13 repelling beads joined by 15 springs

Classical beads a to m move in three dimensions. Each of the springs ab, bc, cd, cg, cj, de, ef, ek, fg, gh, gj, hi, jk, jl, lm has the energy r²/2, and each of the 78 pairs of beads adds 1/r, r being their distance. Springs can cross. Enclose the lowest energy E₀.

Bounds are rounded outwards (lower ones down, upper ones up), the best c down, and energies in other dimensions up. Gaps come from the printed bounds.

For any w > 0, 1/r ≥ m(w) − wr²/2 with m = (3/2)w^(1/3), and equality at w = 1/r³. Giving each pair a weight w leaves Σ m(w) plus a quadratic form in the positions, with the matrix Ω = L − L(w), where L is the springs' graph Laplacian and L(w) that of the weights. So Ω ⪰ 0 proves E₀ ≥ Σ m(w).

Equal weights. The degrees are 1, 2, 4, 2, 3, 2, 4, 2, 1, 4, 2, 2, 1, and det(λ − L) = λ(λ⁴ − 10λ³ + 30λ² − 31λ + 7)²(λ⁴ − 10λ³ + 33λ² − 40λ + 13). Its lowest nonzero root, 0.309, must cover the eigenvalue 13w of L(w), so w = 0.02376 (rounded down) and E₀ ≥ 33.63.

Paths. There are 15, 24, 21, 15, 3 pairs at graph distances D = 1, 2, 3, 4, 5. Try w = c/D³. By Cauchy–Schwarz a pair's r² is at most D times the sum of r² along a shortest path, so it loads each spring there by c/D², shared equally among such paths. The loads, divided by c, are
bc gh jl: 1 + 4/4 + 8/9 + 7/16 + 2/25 = 3.4064
cg cj gj: 1 + 4/4 + 5/9 + 4/16 + 1/25 = 2.8456
cd fg jk: 1 + 4/4 + 4/9 + 3/16 = 2.6319
ab hi lm: 1 + 1/4 + 3/9 + 5/16 + 2/25 = 1.9758
de ef ek: 1 + 3/4 + 1/9 + 1/16 = 1.9236
Loads up to 1 keep Ω ⪰ 0, so c ≈ 0.2936. The unrounded c gives m ≈ 0.9969, 0.4985, 0.3323, 0.2492, 0.1994 and E₀ ≥ 38.23. Testing Ω directly allows c = 0.4027, for 42.47.

Free weights. E is convex in the Gram matrix of the beads, so its minimum in 12 dimensions is easy to find, and its unrounded distances give the best w, here rounded down.
pairs | D | r | w | m
ab hi lm | 1 | 1.221 | 0.549 | 1.2282
bc gh jl | 1 | 1.640 | 0.226 | 0.9137
cd fg jk | 1 | 1.408 | 0.358 | 1.0651
cg cj gj | 1 | 1.482 | 0.307 | 1.0119
de ef ek | 1 | 1.266 | 0.492 | 1.1842
ac gi jm | 2 | 2.861 | 0.0427 | 0.5243
bd fh kl | 2 | 2.438 | 0.069 | 0.6152
bg bj ch cl gl hj | 2 | 2.938 | 0.0394 | 0.5104
ce eg ej | 2 | 2.136 | 0.102 | 0.7008
cf ck dg dj fj gk | 2 | 2.208 | 0.0928 | 0.6791
df dk fk | 2 | 1.953 | 0.134 | 0.7676
ad fi km | 3 | 3.507 | 0.0231 | 0.4272
ag aj ci cm gm ij | 3 | 4.117 | 0.0143 | 0.3641
be eh el | 3 | 3.560 | 0.0221 | 0.4209
bf bk dh dl fl hk | 3 | 3.712 | 0.0195 | 0.4037
bh bl hl | 3 | 4.010 | 0.0155 | 0.3740
ae ei em | 4 | 4.703 | 0.00961 | 0.3189
af ak di dm fm ik | 4 | 4.884 | 0.00858 | 0.3071
ah al bi bm hm il | 4 | 5.021 | 0.00789 | 0.2986
ai am im | 5 | 5.916 | 0.00482 | 0.2534
Ω has the diagonal 0.304, 0.969, 2.364, 0.548, 1.123, 0.548, 2.364, 0.969, 0.304, 2.364, 0.548, 0.969, 0.304, and exact elimination finds only the positive pivots 0.304, 0.301, 0.681, 0.274, 0.450, 0.211, 0.955, 0.597, 0.002, 0.186, 0.009, 0.01. So E₀ ≥ 44.794. Weights of 14 digits (0.02 s) give 44.820750, and with the best of 150 descents in 3D,
44.820750 ≤ E₀ ≤ 44.820751.

Relative to the upper bound, the gap is 25% with equal weights, 15% with paths, 5.2% with the best c and under 0.0001% with free weights. The relaxed optimum spans 3 dimensions (numerically), with Σx² = 28.5, 28.5, 16.1 along its principal axes. The best energies found in 1D (59.7799) and in 2D (46.1744) obey the same bound.